The hyperfine ground state of a vacancy with 27 nuclei

A spin 1, S₁, has H = Σ A S₁·I (model values, MHz) with 6 × ¹⁴N (I = 1, A = 60), 3 × ¹⁴N (I = 1, A = 50), 6 × ¹⁴N (I = 1, A = 5), 3 × ¹⁴N (I = 1, A = 4), 6 × ¹¹B (I = 3/2, A = 1) and 3 × ¹⁴N (I = 1, A = −15). Bound the lowest energy E₀.

Bounds are rounded outwards (lower ones down, upper ones up), term by term in the sums for δ. Errors come from the printed bounds.

E₀ is at least the sum of the minima of H's parts, and for spins a ≤ b a dot product lies between −a(b+1) and ab. Nucleus by nucleus, E₀ ≥ −6×60×1×(1 + 1) − 3×50×1×(1 + 1) − 6×5×1×(1 + 1) − 3×4×1×(1 + 1) − 6×1×1×(3/2 + 1) − 3×15×1×1 = −1164.

Call the groups' total spins S₂ to S₇. A star of bonds has no sign problem, so by Perron–Frobenius the ground state has each at its largest size, K = 6×1 = 6 for S₂, 3×1 = 3 for S₃, 6×1 = 6 for S₄, 3×1 = 3 for S₅, 6×3/2 = 9 for S₆ and 3×1 = 3 for S₇. Lieb–Mattis gives its total spin, S = |6 + 3 + 6 + 3 + 9 − 3 − 1| = 23. The collinear state gives E₀ ≤ −1×(60×6 + 50×3 + 5×6 + 4×3 + 1×9 + 15×3) = −606, and group by group E₀ ≥ −60×1×(6 + 1) − 50×1×(3 + 1) − 5×1×(6 + 1) − 4×1×(3 + 1) − 1×1×(9 + 1) − 15×1×3 = −726.

Slice the couplings into nested layers, each with one coupling to a sum of spins S(…):
  10 S₁·S₂ ≥ −10×1×(6 + 1) = −70
  45 S₁·S(2,3) ≥ −45×1×(9 + 1) = −450
  S₁·S(2,3,4) ≥ −1×1×(15 + 1) = −16
  3 S₁·S(2,3,4,5) ≥ −3×1×(18 + 1) = −57
  S₁·S(2…6) ≥ −1×1×(27 + 1) = −28
  −15 S₁·S₇ ≥ −15×1×3 = −45
So E₀ ≥ −666.

The negative couplings give at least −45, and the positive ones can be treated better. Split S₁ into 2 spins 1/2, and minimize each alone. For spin 1/2 and A > 0 the ground state has every group up and the central spin down, mixed with single flip-flops. Its energy is −ΣAK/2 − δ, where the secular equation reads δ = Σ A²K/(2ΣAK + 2δ − A). Here 2ΣAK = 1122 and A²K = 60²×6 = 21600, 50²×3 = 7500, 5²×6 = 150, 4²×3 = 48, 1²×9 = 9. The right side falls with δ, so upper and lower bounds alternate, starting from half the largest A:
  δ ≤ 30 gives δ ≥ 21600/1122 + 7500/1132 + 150/1177 + 48/1178 + 9/1181 ≥ 19.25 + 6.62 + 0.12 + 0.04 + 0.007 = 26.037
  δ ≥ 26.037 gives δ ≤ 21600/1114.074 + 7500/1124.074 + 150/1169.074 + 48/1170.074 + 9/1173.074 ≤ 19.39 + 6.68 + 0.13 + 0.05 + 0.008 = 26.258
So E₀ ≥ −45 − 2×(1122/4 + 26.258) = −658.516.

From above, couple spins of sizes a and b to c (a ⊗ b → c), step by step. In a coupled state Sᵢ acts as gᵢS(X) (projection theorem), with g = 1 at first. Joining X to Y adds the energy G times the product S(X)·S(Y), where G = Σ A gᵢgⱼ over the bonds between them:
  Align S(2,3) to 9: g = 1/3 for spin 3 and 2/3 for spin 6.
  Align S(4,6) to 15: g = 2/5 for spin 6 and 3/5 for spin 9.
  S₁ with S(2,3), 1 ⊗ 9 → 8: product (72 − 2 − 90)/2 = −10, G = 60×(2/3) + 50×(1/3) = 170/3, energy −1700/3; g scales by (2 − 10)/72 = −1/9 and 10/9.
  S(1,2,3) with S₅, 8 ⊗ 3 → 11: product (132 − 72 − 12)/2 = 24, G = 4×(−1/9) = −4/9, energy −32/3; g scales by (72 + 24)/132 = 8/11 and 3/11.
  S(1,2,3,5) with S₇, 11 ⊗ 3 → 8: product (72 − 132 − 12)/2 = −36, G = −15×(−8/99) = 40/33, energy −480/11; g scales by (132 − 36)/72 = 4/3 and −1/3.
  S(1,2,3,5,7) with S(4,6), 8 ⊗ 15 → 23: product (552 − 72 − 240)/2 = 120, G = 5×(−32/297)×(2/5) + 1×(−32/297)×(3/5) = −416/1485, energy −3328/99.
So E₀ ≤ −1700/3 − 32/3 − 480/11 − 3328/99 = −64804/99, with S = 23.

Diagonalizing 2520 states certifies −657.30 ≤ E₀ ≤ −657.29 MHz. Measured from the upper end, and relative to the 51.29 that it gains below the collinear state, the errors are 988% for nuclei, 134% for groups, 17% for layers, 2.4% for δ and 5.3% for the coupled state. At total Sᶻ = 23, ⟨Sᶻ⟩ ≈ −0.892 for S₁, 5.792 for S₂, 2.909 for S₃, 5.980 for S₄, 2.993 for S₅, 8.998 for S₆ and −2.780 for S₇.